Cutting a 10-site piece of the triangular lattice into fragments: lower bounds in the Hubbard model

The sites, with one orbital each, lie on a triangular grid:

       1   2   3
 4   5   6       7
       8   9  10

The 14 nearest-neighbour bonds are 1–2–3, 4–5–6, 8–9–10, 1–5, 1–6, 2–6, 3–7, 5–8, 6–8, 6–9 and 7–10. The Hamiltonian is H = −t Σ hᵢⱼ + U Σ nᵢ↑nᵢ↓, where hᵢⱼ = Σσ (c†ᵢσ cⱼσ + h.c.) hops along a bond. Here t = 1 and U = 8, so energies are in units of t.

We bound E₀, the lowest energy of this finite lattice model with 10 electrons, using interacting pieces of at most six sites.

Bounds are rounded outwards (lower ones down, upper ones up, after a tiny safety margin that can shift even round values), unless marked “about”. Gaps and percentages come from the printed numbers.

From above, the best determinant found, with Sᶻ = 1, gives −2.929 and a Lanczos vector of spin 0 over 63,504 determinants gives E₀ ≤ −3.648, with a hopping energy of −6.93. For a lower bound, put xᵢ = nᵢ − 1 and qᵢ = xᵢ²/2. Since Σxᵢ = 0, the on-site terms equal 8Σqᵢ, and any multiple μΣxᵢ can be subtracted. If H is cut into pieces, E₀ is at least the sum of their lowest eigenvalues, each taken over all electron numbers N and spins S (Anderson's bound).

Start with the bonds. Each term is shared equally among those of the 14 pieces that contain it. Here μ = 0. Like pieces share a row.

piece | how many | N, S | energy ≥
−h₁₂ + (8/3)(q₁ + q₂) | 2 | 2, 0 | −1.0704
−h₁₅ + (8/3)q₁ + 2q₅ | 2 | 2, 0 | −1.1488
−h₁₆ + (8/3)q₁ + 1.6q₆ | 4 | 2, 0 | −1.2001
−h₂₃ + (8/3)q₂ + 4q₃ | 2 | 2, 0 | −0.9368
−h₃₇ + 4(q₃ + q₇) | 2 | 2, 0 | −0.8285
−h₄₅ + 8q₄ + 2q₅ | 1 | 2, 0 | −0.7016
−h₅₆ + 2q₅ + 1.6q₆ | 1 | 2, 0 | −1.2932

So E₀ ≥ −2×1.0704 − 2×1.1488 − 4×1.2001 − 2×0.9368 − 2×0.8285 − 0.7016 − 1.2932 = −14.7642. The pieces' ground states disagree: ⟨q₅⟩ is 0.055 in {4, 5} but 0.147 in {5, 6} (the symmetry-averaged trial state has 0.048). Moving a little of a term to the piece where it contributes the higher energy raises the sum.

The next table tunes the shares, then adds a free-electron piece that spans the whole graph (its minimum is −Σ|one-electron levels|), and then lets overlapping pieces trade terms Sᵢ·Sⱼ, xᵢxⱼ and longer hops that cancel in the sum. Each entry has its own tuned μ. A piece that lies inside a larger one is dropped. A linking piece is a bond that those rings miss, with its neighbours if that makes at most six.

pieces | how many | sites in each | equal | tuned | free piece | trades | gap/hopping energy | seconds
bonds | 14 | 2 | −14.77 | −14.42 | −10.41 | −10.41 | 98% | 0.8
stars (a site and its neighbours) | 7 | 3–6 | −5.49 | −4.50 | −4.50 | −4.44 | 11% | 5.7
connected triples | 23 | 3 | −8.47 | −6.35 | −6.35 | −6.17 | 36% | 3.3
connected sets of four | 35 | 4 | −7.67 | −4.85 | −4.85 | −4.69 | 15% | 12
fused triangles (joined in pairs where they share a bond) with linking pieces | 7 | 4–5 | −5.79 | −4.48 | −4.48 | −4.40 | 11% | 2.1

For the fused triangles with linking pieces, the three steps remove 61%, 0% and 4% of the equal shares' gap. Without the free piece, the tuned bonds do worse than simply dropping U, which gives about −14.14.

Here is a whole certificate on the fused triangles with linking pieces, with the shares from the column “tuned” rounded. Here μ = 0.12. Copies are images under the symmetry (1↔8, 2↔9, 3↔10). A piece's slack is its mean in the symmetry-averaged trial state less its bound.

piece | copies | N, S | energy ≥ | slack
−0.65h₁₂ − 0.33h₁₆ − 0.91h₂₃ − 0.71h₂₆ − 0.39h₃₇ + 1.58q₁ + 7.41q₂ + 6.18q₃ + 1.52q₆ + 0.07q₇ + 0.25x₁ − 0.04x₂ − 0.06x₃ − 0.03x₆ | 2 | 5, 1/2 | −1.007 | 0.167
−0.35h₁₂ − 0.23h₁₅ − 0.44h₁₆ − 0.29h₂₆ − 0.19h₅₆ + 4.11q₁ + 0.63q₂ − 0.04q₅ + 2.49q₆ − 0.05x₁ − 0.08x₂ − 0.02x₅ + 0.01x₆ | 2 | 4, 0 | −0.425 | 0.139
−0.77(h₁₅ + h₅₈) − 0.23(h₁₆ + h₆₈) − h₄₅ − 0.62h₅₆ + 2.31(q₁ + q₈) + 8q₄ + 8.08q₅ − 0.02q₆ − 0.32(x₁ + x₈) − 0.12x₄ − 0.08(x₅ + x₆) | 1 | 5, 3/2 | −1.110 | 0.153
−0.09h₂₃ − 0.35h₃₇ − 0.26h₇,₁₀ − 0.04q₂ + 1.55q₃ + 3.93q₇ + 0.27q₁₀ − 0.05x₃ − 0.06x₇ − 0.01x₁₀ | 2 | 4, 0 | −0.261 | 0.041

So E₀ ≥ −2×1.007 − 2×0.425 − 1.110 − 2×0.261 = −4.496. The slacks of all copies add up to 0.847, which is this certificate's gap up to rounding, and 39% of that lies in the piece on {1, 2, 3, 6, 7} and its image. The best entry in the table of all the cuts gives −4.40 ≤ E₀ ≤ −3.648.